Building a superpotential for the arctan-regularized Coulomb potential, one function at a time

In the continuum in three dimensions, H = −½∇² + V(r) in atomic units, with V(r) = −arctan(0.25r)/r. Bound the lowest level E with ℓ = 0 and with ℓ = 1 by factorizing H. Errors are relative to the binding energy.

Bounds are rounded outwards (lower ones down, upper ones up). Errors come from the printed numbers, unless stated otherwise.

For ℓ = 0 and any φ(r), let A = d/dr − 1/r + φ. On reduced radial functions H = ½A†A + L, where L = V + ½(φ′ + 2φ/r − φ²), so E ≥ inf L (Barta), as A†A ≥ 0. If the solution of Au = 0 has a finite norm and energy, it gives the upper bound ⟨L⟩. Maximizing inf L is a convex problem. Of 27 candidate terms, each step adds the one that does best and can be rounded and proved in interval arithmetic, with near ties going to the shorter formula. A few of the others, picked by rank, are compared with it, using unrounded and uncertified optima. The tables give each step's bounds, L at a few radii, and the time to round and prove the lower bound. Errors are measured from the middle of the node count's interval.

1. Alone, r/(100 + r²) leaves an error of 2.1%. Using r e^(−0.1r) instead would make it 1.1 times as large, and using r e^(−0.01r²) instead would make it 1.7 times as large. With φ = 6.8r/(100 + r²), L = −arctan(0.25r)/r + 10.2/(100 + r²) − 29.92r²/(100 + r²)² ≥ −0.148, tightest at r ≈ 0 and 7.2. Here u = r (100 + r²)^(−3.4).
2. Adding r e^(−0.1r) removes 50% of the error. That gain would be 99% as large with r/√(4 + r²), 90% with r e^(−0.25r²) and 75% with 1/r. With φ = 4.4r/(100 + r²) + 0.028r e^(−0.1r), L = −arctan(0.25r)/r + 0.042e^(−0.1r) − 0.0014r e^(−0.1r) − 0.000392r²e^(−0.2r) + 6.6/(100 + r²) − 0.1232r²e^(−0.1r)/(100 + r²) − 14.08r²/(100 + r²)² ≥ −0.1465, tightest at r ≈ 1.9 and 5.8. Here u = r (100 + r²)^(−2.2) exp(2.8e^(−0.1r) + 0.28r e^(−0.1r)).
3. Adding r e^(−0.01r²) removes 91% of the error. That gain would be 72% as large with r/√(400 + r²), under 1% with 1/√r and under 1% with a constant. With φ = 7.6r/(100 + r²) + 0.0339r e^(−0.1r) − 0.0356r e^(−0.01r²), φ′ = −7.6(10 + r)(r − 10)/(100 + r²)² + 0.00339(10 − r)e^(−0.1r) + 0.000712(r² − 50)e^(−0.01r²) and L ≥ −0.14513, tightest at r ≈ 2.7 and 6.0.
4. Adding r/√(1 + r²) removes 45% of the error. That gain would be 98% as large with r e^(−0.5r). With φ = 6.75r/(100 + r²) + 0.0475r e^(−0.1r) − 0.03554r e^(−0.01r²) − 0.00805r/√(1 + r²), φ′ = −6.75(10 + r)(r − 10)/(100 + r²)² + 0.00475(10 − r)e^(−0.1r) + 0.0007108(r² − 50)e^(−0.01r²) − 0.00805/(1 + r²)^(3/2) and L ≥ −0.145072, tightest at r ≈ 2.3, 5.6 and 12.

A validated node count gives −0.14500012 < E < −0.14500011.
step | lower | error | upper | error | L(0.8) | L(2.7) | L(4.8) | L(7.7) | L(10) | time
1 | −0.148 | 2.1% | −0.14484 | 0.11% | −0.1473 | −0.1438 | −0.1451 | −0.1477 | −0.1428 | 20 ms
2 | −0.1465 | 1.0% | −0.14462 | 0.26% | −0.1453 | −0.1462 | −0.1462 | −0.1450 | −0.1389 | 20 ms
3 | −0.14513 | 0.090% | −0.1449989 | 0.00084% | −0.14273 | −0.14513 | −0.14507 | −0.14501 | −0.14495 | 50 ms
4 | −0.145072 | 0.050% | u ∉ L² | – | −0.145031 | −0.145056 | −0.145045 | −0.144911 | −0.144894 | 0.1 s

Refitting without one term multiplies the final unrounded error by 19 (r/(100 + r²)), 4.3 (r e^(−0.1r)), 20 (r e^(−0.01r²)) and 1.8 (r/√(1 + r²)). At step 4 the dual optimum (uncertified), the lowest-energy distribution that these terms can't rule out, puts probabilities 0.014, 0.257, 0.661 and 0.068 at r ≈ 0.629, 2.30, 5.65 and 11.9. Its ⟨r⟩ ≈ 5.14 and ⟨V⟩ ≈ −0.181 compare with the true 5.17 and −0.181.

For ℓ = 1, L = V + ½(φ′ + 4φ/r − φ²).

1. Alone, r/√(25 + r²) leaves an error of 2.6%. Using r/(100 + r²) instead would make it 1.4 times as large, and using r e^(−0.1r) instead would make it 1.4 times as large. With φ = 0.34r/√(25 + r²), L = −arctan(0.25r)/r + 0.85/√(25 + r²) − 0.0578r²/(25 + r²) − 0.17r²/(25 + r²)^(3/2) ≥ −0.1029, tightest at r ≈ 7.5. Here u = r² exp(−0.34√(25 + r²)).
2. Adding r/(400 + r²) removes 96% of the error. That gain would be about as large with r e^(−0.05r). With φ = 0.234r/√(25 + r²) + 5.27r/(400 + r²), L = −arctan(0.25r)/r + 0.585/√(25 + r²) − 0.027378r²/(25 + r²) + 13.175/(400 + r²) − 0.117r²/(25 + r²)^(3/2) − 1.23318r²/((400 + r²)√(25 + r²)) − 19.15645r²/(400 + r²)² ≥ −0.10036, tightest at r ≈ 5.2 and 10. Here u = r² (400 + r²)^(−2.635) exp(−0.234√(25 + r²)).
3. Adding r e^(−0.0025r²) removes 56% of the error. That gain would be 45% as large with r/√(400 + r²). With φ = 0.236r/√(25 + r²) + 7.5r/(400 + r²) − 0.005803r e^(−0.0025r²), φ′ = 5.9/(25 + r²)^(3/2) − 7.5(20 + r)(r − 20)/(400 + r²)² + 0.000029015(r² − 200)e^(−0.0025r²) and L ≥ −0.100299, tightest at r ≈ 5.7 and 13.

A validated node count gives −0.100251038 < E < −0.100251036.
step | lower | error | upper | error | L(2) | L(5.1) | L(8) | L(12) | L(20) | time
1 | −0.1029 | 2.6% | −0.10012 | 0.13% | −0.0863 | −0.1002 | −0.1028 | −0.0991 | −0.0896 | 20 ms
2 | −0.10036 | 0.11% | −0.1002474 | 0.0036% | −0.10009 | −0.10035 | −0.10032 | −0.10030 | −0.09682 | 40 ms
3 | −0.100299 | 0.048% | −0.100250966 | 0.000071% | −0.099781 | −0.100288 | −0.100254 | −0.100297 | −0.099738 | 60 ms

At step 3 the dual optimum (uncertified), the lowest-energy distribution that these terms can't rule out, puts probabilities 0.63 and 0.37 at r ≈ 5.86 and 12.7. Its ⟨r⟩ ≈ 8.39 and ⟨V⟩ ≈ −0.141 compare with the true 8.34 and −0.141.

These factorizations alone put the excitation energy between 0.04469 and 0.04483.